11 repelling beads joined by 10 springs into a star with arms of 2, 2, 3 and 3 springs

Classical beads a to k move in a plane. Each of the springs ab, bc, cd, de, dg, di, ef, gh, ij, jk has the energy r²/2, and each of the 55 pairs of beads adds 1/r, r being their distance. Springs can cross. Enclose the lowest energy E₀.

Bounds are rounded outwards (lower ones down, upper ones up), the best c down, and energies in other dimensions up. Unless stated otherwise, gaps come from the printed bounds, and shares of the gap are rounded so that they add up.

For any w > 0, 1/r ≥ m(w) − wr²/2 with m = (3/2)w^(1/3), and equality at w = 1/r³. Giving each pair a weight w leaves Σ m(w) plus a quadratic form in the positions, with the matrix Ω = L − L(w), where L is the springs' graph Laplacian and L(w) that of the weights. So Ω ⪰ 0 proves E₀ ≥ Σ m(w).

Equal weights. The degrees are 1, 2, 2, 4, 2, 1, 2, 1, 2, 2, 1, and det(λ − L) = λ(λ² − 3λ + 1)(λ³ − 5λ² + 6λ − 1)(λ⁵ − 12λ⁴ + 50λ³ − 88λ² + 61λ − 11). Its lowest nonzero root, 0.1981, must cover the eigenvalue 11w of L(w), so w = 0.018 (rounded down) and E₀ ≥ 21.62.

Paths. There are 10, 12, 14, 12, 6, 1 pairs at graph distances D = 1, 2, 3, 4, 5, 6. Try w = c/D³. By Cauchy–Schwarz a pair's r² is at most D times the sum of r² along a shortest path, so it loads each spring there by c/D², shared equally among such paths. The loads, divided by c, are
cd di: 1 + 4/4 + 7/9 + 7/16 + 4/25 + 1/36 = 3.4031
de dg: 1 + 4/4 + 6/9 + 5/16 + 2/25 = 3.0592
bc ij: 1 + 2/4 + 4/9 + 6/16 + 4/25 + 1/36 = 2.5072
ef gh: 1 + 1/4 + 3/9 + 3/16 + 2/25 = 1.8508
ab jk: 1 + 1/4 + 1/9 + 3/16 + 3/25 + 1/36 = 1.6964
Loads up to 1 keep Ω ⪰ 0, so c ≈ 0.294. The unrounded c gives m ≈ 0.9972, 0.4986, 0.3324, 0.2493, 0.1994, 0.1662 and E₀ ≥ 24.96. Testing Ω directly allows c = 0.4007, for 27.68.

Free weights. E is convex in the Gram matrix of the beads, so its minimum in 10 dimensions is easy to find, and its unrounded distances give the best w, here rounded down.
pairs | D | r | w | m | r in 2D
ab jk | 1 | 1.164 | 0.634 | 1.2886 | 1.17
bc ij | 1 | 1.380 | 0.38 | 1.0865 | 1.39
cd di | 1 | 1.625 | 0.233 | 0.9230 | 1.65
de dg | 1 | 1.520 | 0.284 | 0.9860 | 1.51
ef gh | 1 | 1.203 | 0.574 | 1.2466 | 1.21
ac ik | 2 | 2.544 | 0.0607 | 0.5895 | 2.56
bd dj | 2 | 3.005 | 0.0368 | 0.4989 | 3.05
ce cg ei gi | 2 | 2.558 | 0.0597 | 0.5862 | 2.24
ci | 2 | 2.750 | 0.0481 | 0.5455 | 3.31
df dh | 2 | 2.723 | 0.0495 | 0.5508 | 2.71
eg | 2 | 2.420 | 0.0705 | 0.6197 | 3.01
ad dk | 3 | 4.168 | 0.0138 | 0.3598 | 4.21
be bg ej gj | 3 | 3.774 | 0.0186 | 0.3974 | 3.40
bi cj | 3 | 3.995 | 0.0156 | 0.3748 | 4.70
cf ch fi hi | 3 | 3.596 | 0.0215 | 0.4171 | 3.18
eh fg | 3 | 3.447 | 0.0244 | 0.4351 | 4.22
ae ag ek gk | 4 | 4.867 | 0.00867 | 0.3082 | 4.47
ai ck | 4 | 5.102 | 0.00753 | 0.2940 | 5.87
bf bh fj hj | 4 | 4.657 | 0.0099 | 0.3221 | 4.08
bj | 4 | 5.113 | 0.00748 | 0.2934 | 6.09
fh | 4 | 4.312 | 0.0124 | 0.3472 | 5.42
af ah fk hk | 5 | 5.658 | 0.00551 | 0.2649 | 5.01
aj bk | 5 | 6.142 | 0.00431 | 0.2441 | 7.26
ak | 6 | 7.113 | 0.00277 | 0.2107 | 8.43
Ω has the diagonal 0.249, 0.865, 1.093, 2.766, 0.873, 0.266, 0.873, 0.266, 1.093, 0.865, 0.249, and exact elimination finds only the positive pivots 0.249, 0.326, 0.214, 0.608, 0.580, 0.001, 0.491, 0.001, 0.162, 0.006. So E₀ ≥ 28.95. Weights of 14 digits (<0.01 s) give 28.96, and with the best of 150 descents in 2D,
28.96 ≤ E₀ ≤ 29.27.

Relative to the upper bound, the gap is 26% with equal weights, 15% with paths, 5.4% with the best c and 1.1% with free weights. The relaxed optimum spans 3 dimensions (numerically), with Σx² = 42.1, 21.7, 12.2 along its principal axes. The trial has Σx² = 59.5, 19.2. Of the gap, from unrounded values, 0.2% is the quadratic form Ω, and the tangents lose 99.8%, led by the rows of ce (13.3%), eh (12.6%) and eg (10.6%). The best energies found in 1D (40.93) and in 3D (28.97) obey the same bound.